Moment bounds for a dimer of face-sharing t₂g ions with seven electrons

The cluster has six orbitals and seven electrons, with model parameters in eV:
- ions A and B: orbitals a, e and e′ at ε = 0; U = 2, J = 0.3
Each atom has Σ εᵢnᵢ + U Σ nᵢ↑nᵢ↓, plus Kanamori's (U − 5J/2)nᵢnⱼ − 2J Sᵢ·Sⱼ + J(c†ᵢ↑c†ᵢ↓cⱼ↓cⱼ↑ + h.c.) for each pair of its orbitals. The hopping −t Σσ (c†ᵢσ cⱼσ + h.c.) has t = 1 for A(a)–B(a); t = −0.25 for A(e)–B(e) and A(e′)–B(e′).

E(S) is this finite model's lowest energy with total spin S, measured from 11.4 eV, the rounded minimum without hopping. Do high-degree operators on single atoms or bilinears between atoms give the better lower bound?

Bounds are rounded outwards (lower ones down, upper ones up, after a tiny safety margin that can shift even round values). Gaps and percentages come from the printed numbers.

Writing n(s) for n electrons with spin s, the interacting atoms have these lowest energies at and near their fillings:
- A and B: 2(0) at 1.7; 2(1) at 1.1; 3(1/2) at 4.2; 3(3/2) at 3.3; 4(0) at 8.7; 4(1) at 8.1; 5(1/2) at 14

Without hopping, a lowest state has 3(3/2) on A and 4(1) on B, at 3.3 + 8.1. With it, numerical eigenvectors give E(1/2) ≤ −1.3591, E(3/2) ≤ −1.2364 and E(5/2) ≤ −0.9999. For certified lower bounds we minimize ⟨H⟩ over symmetric moments that make ⟨X†Y⟩ positive semidefinite for X and Y in one list for the whole cluster, in a state annihilated by Σnᵢ − 7, by the total Sᶻ − S and S⁺, and by operators that lead to an impossible sector. The list always has 1, c, c† and the bilinears within each atom.

One route adds the bilinears between atoms, which gives the D, Q and G conditions. The other makes each interacting atom's density matrix positive, and adds the spin-½ parts of its cubic operators c†cc and quintic ones c†c†ccc, with adjoints, in which just one orbital, a hopping one, appears an odd number of times. For example, with A's orbitals numbered in order, the commutator of c₁↑ with that atom's energy is 2n₁↓c₁↑ + 1.1n₂↑c₁↑ + 1.4n₂↓c₁↑ − 0.3S⁻₂c₁↓ + 0.3c†₁↓c₂↓c₂↑ + 1.1n₃↑c₁↑ + 1.4n₃↓c₁↑ − 0.3S⁻₃c₁↓ + 0.3c†₁↓c₃↓c₃↑. Spin dressing adds Sᶻc↑ + S⁻c↓, with an ion's spin and another atom's hopping electron.

constraints | moments for each S | seconds | E(1/2) ≥ | E(3/2) ≥ | E(5/2) ≥ | gap/|E(1/2)|
atomic density matrices | 106, 106, 106 | 0.6 | −2.751 | −2.039 | −1.0001 | 102%
those + cubic | 216, 216, 216 | 1.2 | −1.659 | −1.466 | −1.0001 | 22%
those + cubic + quintic | 1254, 1254, 1254 | 23 | −1.603 | −1.401 | −1.0001 | 18%
DQG | 96, 96, 96 | 0.4 | −1.545 | −1.2859 | −1.0001 | 14%
DQG + atomic density matrices | 134, 134, 134 | 1.0 | −1.523 | −1.2741 | −1.0001 | 12%
both routes | 1260, 1260, 1260 | 24 | −1.4246 | −1.2455 | −1.0001 | 4.8%
both + spin dressing | 1368, 1368, 1368 | 30 | −1.4193 | −1.2446 | −1.0001 | 4.4%

For the doublet, which hopping takes down to −1.36 eV, the atomic route leaves 1.3 times the gap that DQG does. The trial states put the quartet 122.7 meV above the doublet, and the table proves at least 114.5 meV. These are some uncertified optimal moments for S = 1/2, each rounded on its own, where a hop is Σσ (c†c + h.c.).

mean of | first row | with cubic | DQG | last row | trial state, symmetrized
electrons in A(a) | 1.000 | 1.087 | 1.028 | 1.015 | 1.003
electrons in A(e) | 1.250 | 1.206 | 1.236 | 1.242 | 1.248
spin squared on A | 2.875 | 2.272 | 2.231 | 2.082 | 2.069
hop A(a)–B(a) | 2.000 | 1.625 | 1.617 | 1.660 | 1.685
hop A(e)–B(e) | −1.500 | −1.136 | −0.787 | −0.932 | −0.876
spin product of A and B | −2.500 | −1.897 | −1.855 | −1.707 | −1.694

Scaling every hopping changes the comparison as follows, leaving out S = 5/2 (within 1 meV throughout).

S | factor | E(S) ≤ | with cubic | gap | DQG | gap
1/2 | 0.25 | −0.1455 | −0.317 | 118% | −0.385 | 165%
1/2 | 0.5 | −0.4300 | −0.680 | 58% | −0.671 | 56%
1/2 | 2 | −3.7173 | −4.014 | 8.0% | −3.819 | 2.7%
1/2 | 4 | −8.9203 | −9.172 | 2.8% | −8.9720 | 0.58%
3/2 | 0.25 | −0.2022 | −0.311 | 54% | −0.352 | 74%
3/2 | 0.5 | −0.4491 | −0.651 | 45% | −0.565 | 26%
3/2 | 2 | −3.3028 | −3.4000 | 2.9% | −3.3132 | 0.31%
3/2 | 4 | −7.6882 | −7.7257 | 0.49% | −7.6906 | 0.031%